Low levels of the Yukawa (Debye–Hückel) potential in two dimensions, bounded by tangent power laws

In the continuum in two dimensions, H = −½∇² + V(r) in atomic units, with V(r) = −e^(−0.01r)/r. A level (n,ℓ) has n radial nodes and angular momentum ℓ. Bound (0,0), (0,1), (0,2), (1,1), (0,3), (1,2), (0,4), (2,1) and (1,3), with errors relative to each level's binding energy.

Bounds are rounded outwards (lower ones down, upper ones up). Errors and gaps come from the printed numbers.

Here V′ = (1/r + 0.01)e^(−0.01r)/r is positive, and V″ = −(2/r² + 0.02/r + 0.0001)e^(−0.01r)/r. If V is a convex function of h(r), each tangent c + a h lies below V and bounds every level from below, by min–max. Concavity gives upper bounds. Any contact radius t is valid. The tables round the best t, and give the tangent's a and c, the level in the potential a h, and the bound that results. Errors are measured from the middle of the node count's intervals, in the last table.

For h = −1/r, rV″ + 2V′ = −0.0001e^(−0.01r) is negative, so V is concave in h. Then a = (1 + 0.01t)e^(−0.01t) and c = 0.01e^(−0.01t). The Coulomb levels give E ≤ c − 0.5a²/N², with N = n + ℓ + 0.5. This is best where t³V′ = (t + 0.01t²)e^(−0.01t) equals N².
level | N | t | a | c | level of a h | upper | error
(0,0) | 0.5 | 0.25 | 0.99999688 | 0.0099750 | −1.9999875 | −1.990012 | 0.00065%
(0,1) | 1.5 | 2.3 | 0.9997395 | 0.0097726 | −0.2221065 | −0.212333 | 0.018%
(0,2) | 2.5 | 6.3 | 0.998097 | 0.0093894 | −0.0796958 | −0.070306 | 0.083%
(1,1) | 2.5 | 6.3 | 0.99810 | 0.009389 | −0.079696 | −0.07030 | 0.19%
(0,3) | 3.5 | 12.3 | 0.993028 | 0.0088426 | −0.0402492 | −0.031406 | 0.25%
(1,2) | 3.5 | 12.3 | 0.99303 | 0.008843 | −0.040249 | −0.03140 | 0.62%
(0,4) | 4.5 | 21 | 0.9808069 | 0.0081058 | −0.0237526 | −0.015646 | 0.60%
(2,1) | 3.5 | 12.3 | 0.99303 | 0.008843 | −0.040249 | −0.03140 | 0.83%
(1,3) | 4.5 | 21 | 0.98081 | 0.008106 | −0.023753 | −0.01564 | 1.5%

From below, V ≥ −1/r gives E ≥ −0.5/N²: −2.0000 for (0,0), −0.2223 for (0,1), −0.0800 for (0,2), −0.0800 for (1,1), −0.0409 for (0,3), −0.0409 for (1,2), −0.0247 for (0,4), −0.0409 for (2,1) and −0.0247 for (1,3).

A validated node count gives the true levels. They are shown with the gap between the best bounds above, the uncertified mean radius, and the local power 1 + rV″/V′ there:
level | E between | envelope gap | ⟨r⟩ | power
(0,0) | −1.990026 and −1.990024 | 0.50% | 0.500 | −1.00
(0,1) | −0.2123705 and −0.2123703 | 4.7% | 3.00 | −1.00
(0,2) | −0.0703648 and −0.0703647 | 14% | 7.52 | −1.01
(1,1) | −0.070436 and −0.070435 | 14% | 9.02 | −1.01
(0,3) | −0.0314839 and −0.0314838 | 30% | 14.1 | −1.02
(1,2) | −0.031596 and −0.031595 | 30% | 16.6 | −1.02
(0,4) | −0.0157400 and −0.0157399 | 58% | 23.0 | −1.04
(2,1) | −0.031662 and −0.031661 | 30% | 18.2 | −1.03
(1,3) | −0.015886 and −0.015885 | 57% | 26.6 | −1.06

Of the eight steps between these levels in order of energy, the envelopes prove (0,0) < (0,1), (0,1) < (1,1), (0,2) < (2,1) and (0,3) < (1,3).